The Hartree–Fock weight in trans-HNAsH, from energy moments

HNAsH is a chain H–N–As–H′ with dihedral angle τ (0° is cis), with z pointing from N to As and H in the yz plane on the +y side. It has N–H = 1.03 Å, N–As = 1.72 Å, As–H′ = 1.55 Å, ∠HNAs = 107°, ∠H′AsN = 97° and τ = 180°. Ĥ is the Coulomb Hamiltonian of 8 electrons (34 more are frozen) in 8 orbitals: 14a′² 15a′² 5a″² 16a′² of Hartree–Fock (RHF) in cc-pVDZ, and the 4 virtual combinations closest to the STO-3G space. Its rounded integrals define a finite-basis problem, not the continuum one. Energies are in mEh, with totals counted from E(RHF) = −2289.719 Eh. The Fock levels are 14a′ −554 (55% on N), 15a′ −504 (41% on N), 5a″ −388 (57% on N), 16a′ −373 (50% on As), 6a″ 113 (57% on As), 17a′ 337 (59% on As), 18a′ 440 (52% on As) and 19a′ 605 (52% on H). Percentages are uncertified weights of orbitals on atoms and, below, of vectors in excitations i → a of the RHF determinant (only the largest are listed).

ψ is the lowest of 924 ¹A′ states (in Cs), with energy E₀. Bound w = |⟨Φ|ψ⟩|², for the RHF determinant Φ, from its Lanczos coefficients a_k (diagonal) and b_k, which encode its energy moments, and a sharp floor under the second level. Bounds are rounded outwards. Widths are taken from the printed bounds; other table entries, intermediate steps and diagnostics use unrounded values.

As exceptions, (V/D)², the share of the variance and the share of the slack come from the printed numbers.

The second ¹A′ level (72% 5a″ → 6a″), rounded down, is β = 220. A verified Cholesky factorization of Ĥ − β plus a rank-one term proves that only ψ lies below it (this step needs the whole matrix, and is not timed below). So w is Φ's whole weight below 220. These are the heaviest excitations in ψ, each with the norm V and mean energy D of its part of ĤΦ, and the first-order weight (V/D)² (all uncertified):
excitation | coupling V | energy D | (V/D)² | weight in ψ
5a″² → 6a″² | 135 | 482 | 0.078 | 0.040
5a″ 16a′ → 6a″ 18a′ | 83 | 882 | 0.0089 | 0.0039
15a′ 5a″ → 6a″ 17a′ | 77 | 998 | 0.0060 | 0.0033
15a′ 16a′ → 17a′ 18a′ | 67 | 1182 | 0.0032 | 0.0032
16a′² → 17a′² | 55 | 951 | 0.0033 | 0.0032

Their V² make up 40% of the variance, b₁² = 309.60². With a₁ = 0, Cantelli's inequality gives w ≥ 220²/(220² + 309.60²) ≈ 0.335. Next, a₂ = 1306.69, so the Ritz values are 653.345 ∓ √(653.345² + 309.60²) = −69.64 and 1376.33. As E₀ is below the first, averaging (Ĥ − 1376.33)² in Φ gives w ≤ (309.60² + 1376.33²)/1445.97² ≈ 0.952 (Gauss). For the other side, the pivots of the Lanczos matrix minus β start from d₁ = −220, with d₂ = 1306.69 − 220 + 309.60²/220 = 1522.4. Closing the chain with a* = β + b₂²/d₂ = 220 + 598.84²/1522.4 = 455.6 makes β an eigenvalue, with the levels −119.4, 220 and 1661.7 (Gauss–Radau) and the lowest eigenvector (1, −0.3858, 0.4018). No spectrum with these moments has less weight below β (Chebyshev–Markov–Stieltjes), so w ≥ 1/(1 + 0.3858² + 0.4018²) ≈ 0.763.

Repeating this for 10 steps (11 ms to find a_k and b_k), the lowest levels also enclose E₀ (Lehmann, Ritz). The last column uses the uncertified w = 0.91535:
k | a_k | b_k | d_k | a* | E₀ ≥ | E₀ ≤ | w ≥ | w ≤ | width/(1 − w)
1 | 0 | 310 | −220 | −216 | −435.7 | 0 | 0.335 | 1 | 7.9
2 | 1307 | 599 | 1522 | 456 | −119.5 | −69.6 | 0.763 | 0.952 | 2.2
3 | 1901 | 957 | 1445 | 854 | −91.5 | −79.5 | 0.871 | 0.933 | 0.73
4 | 2251 | 1197 | 1397 | 1246 | −86.5 | −82.3 | 0.897 | 0.924 | 0.32
5 | 2917 | 1401 | 1671 | 1394 | −84.9 | −83.3 | 0.907 | 0.920 | 0.15
6 | 2885 | 1181 | 1491 | 1155 | −84.32 | −83.81 | 0.9122 | 0.9168 | 0.054
7 | 2787 | 1015 | 1632 | 851 | −84.08 | −83.94 | 0.9144 | 0.9159 | 0.018
8 | 2388 | 1112 | 1537 | 1025 | −84.013 | −83.973 | 0.91510 | 0.91556 | 0.0054
9 | 2348 | 1161 | 1323 | 1240 | −83.998 | −83.984 | 0.91527 | 0.91546 | 0.0022
10 | 2436 | 1161 | 1196 | 1347 | −83.9935 | −83.9886 | 0.915331 | 0.915402 | 0.00084

At k = 3, 72% of the slack is in the lower bound, whose spectrum puts 0.082 at 220. The true second level has 0.0012, and the heaviest excited levels have 0.010 at 396 (46% 5a″² → 6a″²), 0.0062 at 406 (44% 16a′ → 18a′) and 0.0038 at 479 (17% 14a′ → 17a′), uncertified. Lowering β to 68 or −23 would leave w ≥ 0.747 or 0.358. Knowing E₀ = −83.99 would give Eckart's w ≥ 220/303.99 ≈ 0.723, and Gordon's w ≤ 1/(1 + (83.99/309.60)²) ≈ 0.932, and then [0.889, 0.921] at k = 2, [0.9085, 0.9170] at k = 3 and [0.9129, 0.9159] at k = 4.

Varying N–As, with new orbitals each time:
N–As | b₁ | a₂ | b₂ | β | w ≥ (Cantelli) | w at k = 2 | w later | heaviest excitation
1.50 Å | 279 | 1385 | 597 | 306 | 0.545 | [0.857, 0.964] | [0.9382, 0.9426] at k = 5 | 2.5% 5a″² → 6a″²
1.72 Å | 310 | 1307 | 599 | 220 | 0.335 | [0.763, 0.952] | [0.9122, 0.9168] at k = 6 | 4.0% 5a″² → 6a″²
2.00 Å | 343 | 1194 | 608 | 122 | 0.112 | [0.569, 0.934] | [0.8664, 0.8688] at k = 8 | 6.9% 5a″² → 6a″²
2.30 Å | 311 | 1084 | 648 | 35 | 0.012 | [0.275, 0.934] | [0.6380, 0.6425] at k = 10 | 11% 5a″ → 6a″
2.80 Å | 189 | 1179 | 527 | −39 | none | [0, 0.977] | [0.0595, 0.0631] at k = 14 | 54% 15a′ 5a″ → 17a′ 6a″

So w falls at each step from 1.50 Å to 2.80 Å.